Is there a bond in the 3pπ state of BeHe⁵⁺?

An electron in ℝ³ has H = −½Δ − 4/r_A − 2/r_B in atomic units, with A and B fixed R apart. In ξ = (r_A+r_B)/R and η = (r_B−r_A)/R, the level that becomes 3p in the united atom, 3pπ, has axial angular momentum m = 1, one node in ξ and no node in η. With its energy E(R), does W = E + 8/R have a well, or dip under its limit at infinite R?

Bounds are rounded outwards (lower ones down, upper ones up), with distances after "good to" rounded up. The percentage and the limit on t come from the printed numbers, and are rounded down.

At large R, 3pπ becomes A's n = 3 parabolic state with n₁ = 1, n₂ = 0, at −8/9. There W ≈ −8/9 + 6/R + 9/(4R²) + 9/(8R³) (uncertified), which repels at long range through the charges 2 and 3 of the fragments.

With E = −2p²/R², 2r_Ar_B(H−E) is the sum of X = −∂(ξ²−1)∂ + 1/(ξ²−1) + p²(ξ²−1) − 6Rξ on ξ > 1 and Y = −∂(1−η²)∂ + 1/(1−η²) + p²(1−η²) − 2Rη on |η| < 1. X's second eigenvalue α and Y's lowest β grow with p and cancel at the level, so 3pπ lies above a trial energy exactly when α + β > 0 there. On Laguerre and Legendre series, X and Y are diagonal plus a sum of squares. Dropping the squares beyond a cut gives exact floors under α and β, and zeroing the coefficients beyond it gives ceilings. At R = 60, cuts at N Laguerre and L Legendre terms give:
N | L | W ≥ | W ≤ | above −8/9?
3 | 12 | −1.122 | −0.716 | undecided
3 | 14 | −0.951 | −0.757 | undecided
3 | 16 | −0.842 | −0.777 | yes
3 | 18 | −0.801 | −0.785 | yes
3 | 20 | −0.791 | −0.787 | yes
3 | 23 | −0.789 | −0.788 | yes

By the virial theorem the product RE falls as R grows, with slope −⟨−½Δ⟩. So a floor under E at R keeps W ≥ −8/9 inwards as far as (RE + 8)/(−8/9). From R = 60:
E(60) ≥ −0.922, so RW ≥ 60×(−0.922) + 8 = −47.32, good to 53.3.
E(53.3) ≥ −0.926, so RW ≥ 53.3×(−0.926) + 8 = −41.3558, good to 46.6.
E(46.6) ≥ −0.931, so RW ≥ 46.6×(−0.931) + 8 = −35.3846, good to 39.9.
E(39.9) ≥ −0.938, so RW ≥ 39.9×(−0.938) + 8 = −29.4262, good to 33.2.
E(33.2) ≥ −0.948, so RW ≥ 33.2×(−0.948) + 8 = −23.4736, good to 26.5.
E(26.5) ≥ −0.962, so RW ≥ 26.5×(−0.962) + 8 = −17.493, good to 19.7.
E(19.7) ≥ −0.985, so RW ≥ 19.7×(−0.985) + 8 = −11.4045, good to 12.9.
E(12.9) ≥ −1.04, so RW ≥ 12.9×(−1.04) + 8 = −5.416, good to 6.1.
E(6.1) ≥ −1.17, so RW ≥ 6.1×(−1.17) + 8 = 0.863, which isn't negative.
These 9 steps (90 ms) prove W ≥ −8/9 for all R ≤ 60. They exclude neither a well above −8/9 nor one beyond 60. The 6/R alone would allow steps of 6/(8/9) ≈ 6.75; the first is 6.7, and the shortest but the last 6.7.

At R = 60, E ≤ −0.9215 lies at least 0.0326 under −8/9, which is at least 24.4% of the repulsion 8/60. Multiplying both charges by t and dividing R by t multiplies E by t² and the repulsion by t³, so 3pπ would dip under its limit for t < 0.244.